The monomer–dimer gas on the triakis triangular lattice

The infinite triakis triangular lattice has sites A, B and C in each cell (r₁,r₂). The bonds are A–B, A–B(−1,0), A–B(0,−1), B–B(1,0), B–B(0,1), B–B(1,−1), B–C, B–C(−1,0), B–C(0,−1) and their translates, where a bare letter means cell 0. Dimers cover bonds, no two sharing a site, with activity z = 1. Bound the pressure p = lim (ln Z)/N per site.

Bounds are rounded outwards (lower ones down, upper ones up), and the gaps between them come from the printed numbers.

By Heilmann–Lieb the matching polynomial's roots are real, with squares x ≤ 4(12 − 1) = 44. So p is the mean of g(x) = ½ ln(1 + x), whose derivatives alternate in sign. By Godsil, ⟨xᵏ⟩ counts closed walks of length 2k on the tree of self-avoiding paths.

From A or C, the paths of 1, 2, … steps number 3, 33, 222, 1410, and the closed walks of 2, 4, … steps 3, 3² + 3×11 = 42, 3³ + 2×3×33 + 3×11² + 222 = 810, then 17970 and 429624.
From B, the paths of 1, 2, … steps number 12, 78, 498, 3030, and the closed walks of 2, 4, … steps 12, 12² + 6×2 + 6×11 = 222, 12³ + 2×12×78 + 6×2² + 6×11² + 498 = 4848, then 115014 and 2865360.
With eight rings of 3 bonds per cell, the mean first departs from that on the tree of all non-reversing paths at k = 3: 2172 − 6×8/3 = 2156.

For k = 0, 1, …, the moments mₖ = ⟨xᵏ⟩ begin 1, 6, 102, 2156, 50318, 1241536, 31737256, 831364344. The means of (44 − x)xᵏ begin 38, 162, 2332, 44546, 972456, 22890328.

A Gauss, Radau or Lobatto rule replaces the spectrum by a few weighted nodes with the same moments up to order K, fixing none, one or both ends of x's range as nodes. The others are the roots of a polynomial that is orthogonal under the weight which vanishes at those ends. The rule integrates a Hermite interpolant of g, whose remainder has one sign, so rules with a node at 0 give lower bounds and the others upper bounds.
K = 1: Lobatto gives (19/22) g(0) + (3/22) g(44), so p ≥ 0.259.
   Gauss gives g(6), so p ≤ 0.973.
K = 2: Radau gives (11/17) g(0) + (6/17) g(17), so p ≥ 0.510.
   Radau gives (722/755) g(81/19) + (33/755) g(44) ≈ 0.7941 + 0.0832, so p ≤ 0.878.
K = 3: Lobatto gives 0.6079 g(0) + 0.380135 g(1166/81) + 0.01200 g(44) ≈ 0 + 0.5197 + 0.0228, so p ≥ 0.542.
   Gauss, from the roots of 33x² − 772x + 1266, gives 0.7871 g(1.774) + 0.2129 g(21.62) ≈ 0.402 + 0.332, so p ≤ 0.734.
K = 4: Radau, from the roots of 633x² − 20499x + 121025, gives 0.5172 g(0) + 0.3492 g(7.767) + 0.13355 g(24.617) ≈ 0 + 0.3791 + 0.2166, so p ≥ 0.595.
   Radau, from the roots of 15593x² − 328741x + 444557, gives 0.7550 g(1.452) + 0.2411 g(19.63) + 0.003872 g(44) ≈ 0.339 + 0.365 + 0.007, so p ≤ 0.711.
K = 5: Lobatto, from the roots of 444557x² − 13414150x + 70855319, gives 0.4991 g(0) + 0.34593 g(6.827) + 0.15391 g(23.35) + 0.0010224 g(44) ≈ 0 + 0.3559 + 0.2457 + 0.0019, so p ≥ 0.603.
   Gauss, from the roots of 62597x³ − 2427344x² + 21330577x − 15353506, gives 0.6568 g(0.7892) + 0.2449 g(11.92) + 0.09830 g(26.06) ≈ 0.1911 + 0.3133 + 0.1621, so p ≤ 0.667.

Gaps are relative to the last row's midpoint, p ≈ 0.634.
K | p ≥ | p ≤ | gap/p
6 | 0.618 | 0.660 | 6.6%
7 | 0.621 | 0.644 | 3.6%
8 | 0.626 | 0.642 | 2.5%
These rules and 8 exact moments took 0.6 s. The Mayer series begins 3 − 51/2 + 1078/3 − 25159/4 ≈ −5953, with growing terms. Over a range of z, K = 8 gives:
z | p ≥ | p ≤
1/4 | 0.32441 | 0.32491
1/2 | 0.4635 | 0.4671
1 | 0.626 | 0.642
2 | 0.806 | 0.851
4 | 0.997 | 1.098
10 | 1.258 | 1.476

The covered share of the sites is ρ = ⟨zx/(1 + zx)⟩. Its derivatives in x alternate too, and the rules without the top node are Padé approximants. These are the first few.
ρ ≤ 6z/(1 + 6z) ≤ 0.8572
ρ ≥ 6z/(1 + 17z) ≥ 0.3333
ρ ≤ (198z + 1266z²)/(33 + 772z + 1266z²) ≤ 0.7070
ρ ≥ (3798z + 58428z²)/(633 + 20499z + 121025z²) ≥ 0.4377
ρ ≤ (375582z + 8179170z² + 15353506z³)/(62597 + 2427344z + 21330577z² + 15353506z³) ≤ 0.6104
K = 8 gives 0.497 ≤ ρ ≤ 0.553. The Bethe approximation, which ignores rings, gives p ≈ 0.6313, and that is not excluded by the bounds.